Two strictly correlated electrons in a nanocrystal of 14 cubes

In continuous space, the density ρ is constant on unit cubes, listed with their lowest corners: A (1,1,0) 0.05, B (2,1,0) 0.1, C (3,1,0) 0.15, D (3,2,0) 0.1, E (1,0,1) 0.1, F (0,1,1) 0.05, G (1,1,1) 0.1, H (2,1,1) 0.15, J (3,1,1) 0.2, K (0,1,2) 0.1, L (1,1,2) 0.15, M (1,1,3) 0.2, P (2,1,3) 0.3, Q (2,2,3) 0.25. Pairs at distance d repel with w = 1/d. V is the least mean repulsion of any plan, a joint distribution of the 2 positions with density ρ.

Bounds on V are rounded outwards (lower ones down, upper ones up). Gaps come from the printed numbers.

With ∫rρ = (4.55, 3.25, 4.35) and ∫r²ρ = 30.300, the mean d² of a pair is at most 2(30.300 − 50.188/2) ≈ 10.41, which would need a fixed centre of mass. As w is falling and convex in d², V ≥ 0.309.

A plan on cell centres becomes a continuous one, with the same distances, when all particles slide together across their cells. This one gives V ≤ 0.358:
probability | cells | d² | repulsion, rounded
0.05 | AP | 10 | 0.316
0.1 | BP | 9 | 0.333
0.05 | CL | 8 | 0.354
0.1 | CP | 10 | 0.316
0.1 | DL | 9 | 0.333
0.1 | EQ | 9 | 0.333
0.05 | FP | 8 | 0.354
0.1 | GQ | 6 | 0.408
0.1 | HM | 5 | 0.447
0.05 | HQ | 5 | 0.447
0.1 | JK | 10 | 0.316
0.1 | JM | 8 | 0.354

For a lower bound, take any plan and round each coordinate up or down at random, independently and without bias, to a mesh of spacing h. That adds a variance of h²/6 on average, so if w″ ≤ κ the repulsion rises by at most κh²/6 for each pair and axis, or κh²/2 in all. Lowering 1/d to (3c² − d²)/(2c³) for d < c makes κ = 2/c³. Whatever the plan, each cell's weight goes equally to its corners, giving node occupations m. So for any potential u on the nodes, the rounded plan costs at least the mesh bound, Σmu + min(repulsion − Σu), minimized over all their configurations. For h = 1 and c = 3.2, with an optimal u rounded:
y = 1, z = 0, x = 1, 2, 3, 4: m = 0.00625, 0.01875, 0.03125, 0.01875; u = 0.03, 0.059, 0.049, 0.015
y = 2, z = 0, x = 1, 2, 3, 4: m = 0.00625, 0.01875, 0.04375, 0.03125; u = 0.04, 0.066, 0.059, 0.025
y = 3, z = 0, x = 3, 4: m = 0.0125, 0.0125; u = 0.025, 0
y = 0, z = 1, x = 1, 2: m = 0.0125, 0.0125; u = 0.051, 0.07
y = 1, z = 1, x = 0, 1, 2, 3, 4: m = 0.00625, 0.0375, 0.0625, 0.075, 0.04375; u = 0.03, 0.094, 0.128, 0.118, 0.061
y = 2, z = 1, x = 0, 1, 2, 3, 4: m = 0.00625, 0.025, 0.05, 0.0875, 0.05625; u = 0.04, 0.104, 0.143, 0.128, 0.071
y = 3, z = 1, x = 3, 4: m = 0.0125, 0.0125; u = 0.089, 0.046
y = 0, z = 2, x = 1, 2: m = 0.0125, 0.0125; u = 0.076, 0.109
y = 1, z = 2, x = 0, 1, 2, 3, 4: m = 0.01875, 0.0625, 0.0625, 0.04375, 0.025; u = 0.063, 0.14, 0.186, 0.17, 0.094
y = 2, z = 2, x = 0, 1, 2, 3, 4: m = 0.01875, 0.05, 0.05, 0.04375, 0.025; u = 0.074, 0.15, 0.196, 0.18, 0.104
y = 1, z = 3, x = 0, 1, 2, 3: m = 0.0125, 0.05625, 0.08125, 0.0375; u = 0.049, 0.124, 0.17, 0.155
y = 2, z = 3, x = 0, 1, 2, 3: m = 0.0125, 0.05625, 0.1125, 0.06875; u = 0.059, 0.134, 0.18, 0.165
y = 3, z = 3, x = 2, 3: m = 0.03125, 0.03125; u = 0.135, 0.119
y = 1, z = 4, x = 1, 2, 3: m = 0.025, 0.0625, 0.0375; u = 0.067, 0.101, 0.087
y = 2, z = 4, x = 1, 2, 3: m = 0.025, 0.09375, 0.06875; u = 0.077, 0.111, 0.101
y = 3, z = 4, x = 2, 3: m = 0.03125, 0.03125; u = 0.077, 0.067
Rounded down, Σmu is 0.2327 and the minimum is 0.0714, with particles at (2, 1, 2) and (2, 3, 3).

Finer meshes, with upper bounds from sliding plans across cells of side h (the best of which stands for V in gap/V), give
h | nodes | c | mesh bound | κh²/2, rounded up | V ≥ | V ≤ | gap/V | time
1 | 54 | 3.2 | 0.304 | 0.031 | 0.273 | 0.358 | 26% | 0.02 s
1/2 | 243 | 2.9 | 0.3226 | 0.0103 | 0.3123 | 0.3374 | 7.6% | 0.1 s
1/3 | 652 | 2.8 | 0.3264 | 0.0051 | 0.3213 | 0.3337 | 3.7% | 0.5 s
1/4 | 1365 | 2.8 | 0.3275 | 0.0029 | 0.3246 | 0.3324 | 2.3% | 2 s

Averages over the finest plan (uncertified):
one electron in | its partner's position | distance
A, around (1.5, 1.5, 0.5) | (2.6, 1.6, 3.4) | 3.2
B, around (2.5, 1.5, 0.5) | (2.3, 1.7, 3.6) | 3.2
C, around (3.5, 1.5, 0.5) | (1.8, 1.7, 3.1) | 3.2
D, around (3.5, 2.5, 0.5) | (1.8, 1.2, 2.9) | 3.3
E, around (1.5, 0.5, 1.5) | (2.5, 2.6, 3.3) | 3.0
F, around (0.5, 1.5, 1.5) | (2.9, 1.6, 3.1) | 3.0
G, around (1.5, 1.5, 1.5) | (2.8, 1.9, 3.7) | 2.8
H, around (2.5, 1.5, 1.5) | (1.8, 1.9, 3.7) | 2.7
J, around (3.5, 1.5, 1.5) | (0.9, 1.5, 2.8) | 3.0
K, around (0.5, 1.5, 2.5) | (3.3, 1.5, 1.8) | 3.0
L, around (1.5, 1.5, 2.5) | (3.8, 1.9, 0.9) | 3.1
M, around (1.5, 1.5, 3.5) | (3.2, 1.6, 1.1) | 3.1
P, around (2.5, 1.5, 3.5) | (2.0, 1.7, 0.8) | 3.1
Q, around (2.5, 2.5, 3.5) | (1.9, 0.9, 1.4) | 2.9